A lower bound worked in full for hydrazine (H₂NNH₂), (4e, 4o)

The model geometry is C2, with these bond lengths in Å: N1–N2 1.40; N1–H1, N2–H3 1.02; N1–H2, N2–H4 1.01. Angles: H1–N1–N2 114°, H2–N1–N2 110°. Dihedrals: H1–N1–N2–H3 −32°, H2–N1–N2–H3 91°. H is the Coulomb Hamiltonian of 4 electrons in the 4 natural orbitals of a ¹A CASSCF/cc-pVDZ solution, with 7 inner orbitals (4 a, 3 b) kept full.

Orbitals (C2 labels; main atomic weights):
1 (a): σ(N1–H1, N2–H3); N 2p 54%, H1/H3 1s 37%
2 (b): σ(N1–H1, N2–H3); N 2p 50%, H1/H3 1s 41%
3 (a): σ*(N1–H1, N2–H3); H1/H3 1s 57%, N 2p 25%
4 (b): σ*(N1–H1, N2–H3); H1/H3 1s 56%, N 2p 30%

With E_pq = Σ_σ a†_pσ a_qσ, and leaving out the constant energy of the nuclei and inner orbitals, H = Σ h_pq E_pq + ½ Σ (pq|rs)(E_pq E_rs − δ_qr E_ps). The integrals below, rounded to whole millihartrees (mEh), define this finite model, whose lower bounds say nothing about the continuum. Those not related to them by permutation symmetry are zero.
h₁₁ = −2028, h₂₂ = −1945, h₃₃ = −1048, h₄₄ = −1022, h₁₃ = −107, h₂₄ = 113
(11|11) = 497, (22|22) = 513, (33|33) = 506, (44|44) = 520, (11|22) = 503, (11|33) = 487, (11|44) = 493, (22|33) = 494, (22|44) = 502, (33|44) = 512
(12|12) = 228, (13|13) = 99, (14|14) = 85, (23|23) = 89, (24|24) = 108, (34|34) = 250
(11|13) = 40, (11|24) = −44, (12|14) = −15, (12|23) = 1, (12|34) = −225, (13|22) = 33, (13|24) = −102, (13|33) = 27, (13|44) = 33, (14|23) = −86, (14|34) = 10, (22|24) = −39, (23|34) = 5, (24|33) = −30, (24|44) = −38

Enclose its lowest singlet energy E by a trial state and a certificate short enough to check.

Energy bounds are rounded outwards (lower ones down, upper ones up), and floors on eigenvalues and the certificate's constant are rounded down. Gaps come from the printed energies.

The determinant Φ with occupations |2200⟩ has E₀ = 2h₁₁ + 2h₂₂ + (11|11) + (22|22) + 4(11|22) − 2(12|12) = −5380. These orthogonal functions have its spin:
E₃₁E₄₂Φ, with squared norm 4 and coupling to Φ 4(13|24) − 2(14|23) = −236
E₃₂²Φ/2, with coupling to Φ (23|23) = 89, lies −2h₂₂ + 2h₃₃ − (22|22) + (33|33) − 4(11|22) + 4(11|33) + 2(12|12) − 2(13|13) = 1981 above it
E₄₁²Φ/2, with coupling to Φ (14|14) = 85
E₄₂²Φ/2, with coupling to Φ (24|24) = 108
E₃₁²Φ/2, with coupling to Φ (13|13) = 99
On Φ and these, H − E₀ has the lower triangle [0; −236, 8836; 89, 622, 1981; 85, 622, 0, 2271; 108, 42, 250, 228, 2099; 99, 42, 228, 250, 0, 2211]. The coefficients 1, 0.03, −0.05, −0.04, −0.04, −0.04 give E ≤ −5380 − 23.1043/1.0109 ≤ −5402.85. Full CI, which is numerically exact, gives E ≤ −5417.654, so the correlation energy E₀ − E is 37.654 mEh.

On 4 electrons, H is a sum over pairs of K = (h + h′)/3 + v, where h and h′ act on the pair's two electrons and v is their repulsion. A singlet has on average 3 singlet and 3 triplet pairs. Each costs at least K's lowest eigenvalue for its spin (the D condition). The normalized pair 11 has 2×(−2028)/3 + 497 = −855.0, and 12 has (−2028 − 1945)/3 + 503 ± 228. Here are K's blocks, as rounded lower triangles, each with a floor on its eigenvalues that was proved by exact elimination.
Singlet 11, 13, 22, 24, 33, 44: [−855.0; 6.1, −439.3; 228.0, 1.4, −783.7; −21.2, −311.0, −1.9, −379.0; 99.0, −12.3, 89.0, 7.1, −192.7; 85.0, 14.1, 108.0, −0.5, 250.0, −161.3] ≥ −1051.0
Singlet 12, 14, 23, 34: [−593.3; −21.3, −438.7; −1.7, −327.0, −414.7; −188.0, 7.3, 12.7, 72.0] ≥ −755.7
Triplet 12, 14, 23, 34: [−1049.3; 8.7, −608.7; 3.7, −123.0, −592.7; −16.0, −12.7, −2.7, −428.0] ≥ −1050.0
Triplet 13, 24: [−637.3; −139.0, −595.0] ≥ −756.8
So E ≥ −3×1051.0 − 3×1050.0 = −6303.0, a gap of 2351% of the correlation energy.

Holes give the Q condition. The full shell has the Fock elements F₁₁ = −2028 + 497 + 2×503 − 228 + 2×487 − 99 + 2×493 − 85 = 1023, F₂₂ = −1945 + 513 + 2×503 − 228 + 2×494 − 89 + 2×502 − 108 = 1141, F₃₃ = −1048 + 506 + 2×487 − 99 + 2×494 − 89 + 2×512 − 250 = 2006, F₄₄ = −1022 + 520 + 2×493 − 85 + 2×502 − 108 + 2×512 − 250 = 2069, F₁₃ = 81 and F₂₄ = −102, and the energy tr(h + F) = 196. Its 4 holes have −F for h and the same repulsion, and form 3 singlet and 3 triplet pairs.
Singlet 11, 13, 22, 24, 33, 44: [−185.0; 18.4, −423.7; 228.0, 1.4, −247.7; −21.2, −311.0, −7.1, −460.0; 99.0, 0, 89.0, 7.1, −831.3; 85.0, 14.1, 108.0, −5.7, 250.0, −859.3] ≥ −1096.5
Singlet 12, 14, 23, 34: [9.7; −25.0, −452.7; 7.0, −327.0, −466.0; −188.0, 16.0, 9.0, −596.3] ≥ −788.1
Triplet 12, 14, 23, 34: [−446.3; 5.0, −622.7; −5.0, −123.0, −644.0; −16.0, −4.0, 1.0, −1096.3] ≥ −1096.8
Triplet 13, 24: [−621.7; −139.0, −676.0] ≥ −790.5
So E ≥ 196 − 3×1096.5 − 3×1096.8 = −6383.9, a gap of 2566%.

Subtracting squares first does better. Let γ_pq = ⟨E_pq⟩ and Γ_pq,rs = Σ_στ ⟨a†_pσ a†_qτ a_sτ a_rσ⟩ = Γ_qp,sr = Γ_rs,pq in a real state, so that ⟨H⟩ = Σ h_pq γ_pq + ½ Σ (pr|qs) Γ_pq,rs. ‖B‖² is ⟨B†B⟩ summed over any spin components, P†_pq = a†_p↑a†_q↓ + a†_q↑a†_p↓ (one term if p = q), and σ_pq = a†_p σ a_q with Pauli's matrices.
s₁ = ‖P†₁₂ − 0.1P†₃₄ − 0.08P†₁₄ + 0.02P†₂₃‖² = 2.0336 − 1.0064γ₁₁ − 1.0004γ₂₂ − 0.0104γ₃₃ − 0.0164γ₄₄ − 0.056γ₁₃ + 0.164γ₂₄ + Γ₁₂,₁₂ + Γ₁₂,₂₁ + 0.0064Γ₁₄,₁₄ + 0.0064Γ₁₄,₄₁ + 0.0004Γ₂₃,₂₃ + 0.0004Γ₂₃,₃₂ + 0.01Γ₃₄,₃₄ + 0.01Γ₃₄,₄₃ − 0.16Γ₁₂,₁₄ + 0.04Γ₁₂,₂₃ + 0.04Γ₁₂,₃₂ − 0.2Γ₁₂,₃₄ − 0.16Γ₁₂,₄₁ − 0.2Γ₁₂,₄₃ − 0.0032Γ₁₄,₂₃ − 0.0032Γ₁₄,₃₂ + 0.016Γ₁₄,₃₄ + 0.016Γ₁₄,₄₃ − 0.004Γ₂₃,₃₄ − 0.004Γ₂₃,₄₃
s₂ = ‖P†₂₂ + 0.66P†₁₁ + 0.08P†₃₃ + 0.08P†₄₄‖² = 1.4484 − 0.4356γ₁₁ − γ₂₂ − 0.0064γ₃₃ − 0.0064γ₄₄ + 0.2178Γ₁₁,₁₁ + 0.5Γ₂₂,₂₂ + 0.0032Γ₃₃,₃₃ + 0.0032Γ₄₄,₄₄ + 0.66Γ₁₁,₂₂ + 0.0528Γ₁₁,₃₃ + 0.0528Γ₁₁,₄₄ + 0.08Γ₂₂,₃₃ + 0.08Γ₂₂,₄₄ + 0.0064Γ₃₃,₄₄
s₃ = ‖P†₁₄ − 0.51P†₂₃ + 0.09P†₁₂ + 0.01P†₃₄‖² = 2.5366 − 1.0081γ₁₁ − 0.2682γ₂₂ − 0.2602γ₃₃ − 1.0001γ₄₄ + 0.0718γ₁₃ − 0.1698γ₂₄ + 0.0081Γ₁₂,₁₂ + 0.0081Γ₁₂,₂₁ + Γ₁₄,₁₄ + Γ₁₄,₄₁ + 0.2601Γ₂₃,₂₃ + 0.2601Γ₂₃,₃₂ + 0.0001Γ₃₄,₃₄ + 0.0001Γ₃₄,₄₃ + 0.18Γ₁₂,₁₄ − 0.0918Γ₁₂,₂₃ − 0.0918Γ₁₂,₃₂ + 0.0018Γ₁₂,₃₄ + 0.18Γ₁₂,₄₁ + 0.0018Γ₁₂,₄₃ − 1.02Γ₁₄,₂₃ − 1.02Γ₁₄,₃₂ + 0.02Γ₁₄,₃₄ + 0.02Γ₁₄,₄₃ − 0.0102Γ₂₃,₃₄ − 0.0102Γ₂₃,₄₃
s₄ = ‖E₂₄ − 0.99E₁₃ − 0.12E₃₁ + 0.11E₄₂‖² = 0.0144γ₁₁ + 0.0121γ₂₂ + 0.9801γ₃₃ + γ₄₄ + 0.9945Γ₁₃,₃₁ + 1.0121Γ₂₄,₄₂ + 0.2376Γ₁₁,₃₃ − 0.4578Γ₁₂,₃₄ − 2.0064Γ₁₄,₃₂ + 0.22Γ₂₂,₄₄
s₅ = ‖E₂₃ − 0.9E₁₄ + 0.08E₃₂ − 0.08E₄₁‖² = 0.0064γ₁₁ + 0.0064γ₂₂ + γ₃₃ + 0.81γ₄₄ + 0.8164Γ₁₄,₄₁ + 1.0064Γ₂₃,₃₂ + 0.144Γ₁₁,₄₄ − 0.304Γ₁₂,₄₃ − 1.8128Γ₁₃,₄₂ + 0.16Γ₂₂,₃₃
s₆ = ‖P†₁₁ − 0.98P†₂₄ + 0.7P†₁₃‖² = 3.9008 − 1.49γ₁₁ − 0.9604γ₂₂ − 0.49γ₃₃ − 0.9604γ₄₄ − 1.4γ₁₃ + 0.5Γ₁₁,₁₁ + 0.49Γ₁₃,₁₃ + 0.49Γ₁₃,₃₁ + 0.9604Γ₂₄,₂₄ + 0.9604Γ₂₄,₄₂ + 1.4Γ₁₁,₁₃ − 1.96Γ₁₁,₂₄ − 1.372Γ₁₃,₂₄ − 1.372Γ₁₃,₄₂
s₇ = ‖σ₂₄ + 0.88σ₂₂‖² = 2.3232γ₂₂ + 3γ₄₄ + 5.28γ₂₄ − 2.3232Γ₂₂,₂₂ − 2Γ₂₄,₂₄ − Γ₂₄,₄₂ − 5.28Γ₂₂,₂₄
s₈ = ‖P†₁₃ − 0.63P†₁₁ + 0.07P†₂₄‖² = 2.4067 − 1.3969γ₁₁ − 0.0049γ₂₂ − γ₃₃ − 0.0049γ₄₄ + 1.26γ₁₃ + 0.19845Γ₁₁,₁₁ + Γ₁₃,₁₃ + Γ₁₃,₃₁ + 0.0049Γ₂₄,₂₄ + 0.0049Γ₂₄,₄₂ − 1.26Γ₁₁,₁₃ − 0.0882Γ₁₁,₂₄ + 0.14Γ₁₃,₂₄ + 0.14Γ₁₃,₄₂

In ⟨H⟩ − 235s₁ − 340.5s₂ − 49s₃ − 224s₄ − 232s₅ − 16.5s₆ − 2.8s₇ − 4.4s₈, these coefficients change:
constant: −2.0336×235 − 1.4484×340.5 − 2.5366×49 − 3.9008×16.5 − 2.4067×4.4 ≥ −1170.33
γ₁₁: −2028 + 1.0064×235 + 0.4356×340.5 + 1.0081×49 − 0.0144×224 − 0.0064×232 + 1.49×16.5 + 1.3969×4.4 ≈ −1567.76
γ₂₂: −1945 + 1.0004×235 + 340.5 + 0.2682×49 − 0.0121×224 − 0.0064×232 + 0.9604×16.5 − 2.3232×2.8 + 0.0049×4.4 ≈ −1351.1
γ₃₃: −1048 + 0.0104×235 + 0.0064×340.5 + 0.2602×49 − 0.9801×224 − 232 + 0.49×16.5 + 4.4 ≈ −1469.68
γ₄₄: −1022 + 0.0164×235 + 0.0064×340.5 + 1.0001×49 − 224 − 0.81×232 + 0.9604×16.5 − 3×2.8 + 0.0049×4.4 ≈ −1371.41
γ₁₃: −214 + 0.056×235 − 0.0718×49 + 1.4×16.5 − 1.26×4.4 ≈ −186.8
γ₂₄: 226 − 0.164×235 + 0.1698×49 − 5.28×2.8 ≈ 181
Γ₁₁,₁₁: 248.5 − 0.2178×340.5 − 0.5×16.5 − 0.19845×4.4 ≈ 165.22
Γ₁₂,₁₂: 503 − 235 − 0.0081×49 ≈ 267.6
Γ₁₂,₂₁: 228 − 235 − 0.0081×49 ≈ −7.4
Γ₁₃,₁₃: 487 − 0.49×16.5 − 4.4 ≈ 474.52
Γ₁₃,₃₁: 99 − 0.9945×224 − 0.49×16.5 − 4.4 ≈ −136.25
Γ₁₄,₁₄: 493 − 0.0064×235 − 49 ≈ 442.5
Γ₁₄,₄₁: 85 − 0.0064×235 − 49 − 0.8164×232 ≈ −154.91
Γ₂₂,₂₂: 256.5 − 0.5×340.5 + 2.3232×2.8 ≈ 92.75
Γ₂₃,₂₃: 494 − 0.0004×235 − 0.2601×49 ≈ 481.16
Γ₂₃,₃₂: 89 − 0.0004×235 − 0.2601×49 − 1.0064×232 ≈ −157.32
Γ₂₄,₂₄: 502 − 0.9604×16.5 + 2×2.8 − 0.0049×4.4 ≈ 491.73
Γ₂₄,₄₂: 108 − 1.0121×224 − 0.9604×16.5 + 2.8 − 0.0049×4.4 ≈ −131.78
Γ₃₃,₃₃: 253 − 0.0032×340.5 ≈ 251.91
Γ₃₄,₃₄: 512 − 0.01×235 − 0.0001×49 ≈ 509.65
Γ₃₄,₄₃: 250 − 0.01×235 − 0.0001×49 ≈ 247.65
Γ₄₄,₄₄: 260 − 0.0032×340.5 ≈ 258.91
Γ₁₁,₁₃: 80 − 1.4×16.5 + 1.26×4.4 ≈ 62.44
Γ₁₁,₂₂: 228 − 0.66×340.5 = 3.27
Γ₁₁,₂₄: −30 + 1.96×16.5 + 0.0882×4.4 ≈ 2.73
Γ₁₁,₃₃: 99 − 0.0528×340.5 − 0.2376×224 ≈ 27.8
Γ₁₁,₄₄: 85 − 0.0528×340.5 − 0.144×232 ≈ 33.61
Γ₁₂,₁₄: −88 + 0.16×235 − 0.18×49 = −59.22
Γ₁₂,₂₃: 2 − 0.04×235 + 0.0918×49 ≈ −2.9
Γ₁₂,₃₂: 66 − 0.04×235 + 0.0918×49 ≈ 61.1
Γ₁₂,₃₄: −204 + 0.2×235 − 0.0018×49 + 0.4578×224 ≈ −54.54
Γ₁₂,₄₁: −30 + 0.16×235 − 0.18×49 = −1.22
Γ₁₂,₄₃: −172 + 0.2×235 − 0.0018×49 + 0.304×232 ≈ −54.56
Γ₁₃,₂₄: −450 + 1.372×16.5 − 0.14×4.4 ≈ −427.98
Γ₁₃,₄₂: −172 + 1.8128×232 + 1.372×16.5 − 0.14×4.4 ≈ 270.59
Γ₁₄,₂₃: −450 + 0.0032×235 + 1.02×49 ≈ −399.27
Γ₁₄,₃₂: −204 + 0.0032×235 + 1.02×49 + 2.0064×224 ≈ 296.17
Γ₁₄,₃₄: 66 − 0.016×235 − 0.02×49 = 61.26
Γ₁₄,₄₃: 20 − 0.016×235 − 0.02×49 = 15.26
Γ₂₂,₂₄: −78 + 5.28×2.8 ≈ −63.22
Γ₂₂,₃₃: 89 − 0.08×340.5 − 0.16×232 = 24.64
Γ₂₂,₄₄: 108 − 0.08×340.5 − 0.22×224 = 31.48
Γ₂₃,₃₄: 10 + 0.004×235 + 0.0102×49 ≈ 11.44
Γ₂₃,₄₃: −60 + 0.004×235 + 0.0102×49 ≈ −58.56
Γ₃₃,₄₄: 250 − 0.0064×340.5 ≈ 247.82
Sharing each, unrounded, among its equal moments gives new integrals, and a new K.
Singlet 11, 13, 22, 24, 33, 44: [−714.74; 0.12, −674.22; 3.27, 1.41, −715.22; 1.93, −78.69, −2.04, −547.55; 27.80, −5.85, 24.64, 7.07, −475.97; 33.61, 14.14, 31.48, −11.08, 247.82, −396.46] ≥ −718.39
Singlet 12, 14, 23, 34: [−712.74; −0.05, −692.14; −2.04, −51.55, −616.42; −54.55, 7.13, 6.61, −189.74] ≥ −718.41
Triplet 12, 14, 23, 34: [−697.95; 1.17, −382.32; −0.87, −347.72, −301.78; 0.01, −8.13, 4.83, −685.03] ≥ −697.98
Triplet 13, 24: [−401.71; −349.28, −283.99] ≥ −697.07
So E ≥ −1170.33 − 3×718.41 − 3×697.98 = −5419.50, a gap of 4.9%, and with the short trial state −5419.50 ≤ E ≤ −5402.85.

What each square buys, with the weights optimized afresh each time:
square | E ≥ with those up to it | E ≥ with all but it
s₁ | −5871 | −5839
s₂ | −5454.0 | −5863
s₃ | −5443.9 | −5429.8
s₄ | −5436.7 | −5442.8
s₅ | −5425.0 | −5434.0
s₆ | −5421.9 | −5423.1
s₇ | −5419.7 | −5421.9
s₈ | −5419.3 | −5419.7

A semidefinite program over all squares of aa, a†a† and a†a (DQG) certifies −5417.672 (a gap of 0.048%, in 0.04 s). Adding T1 and T2′, the sums of two squares of cubic operators whose three-electron terms cancel, gives −5417.655 (exact but for rounding).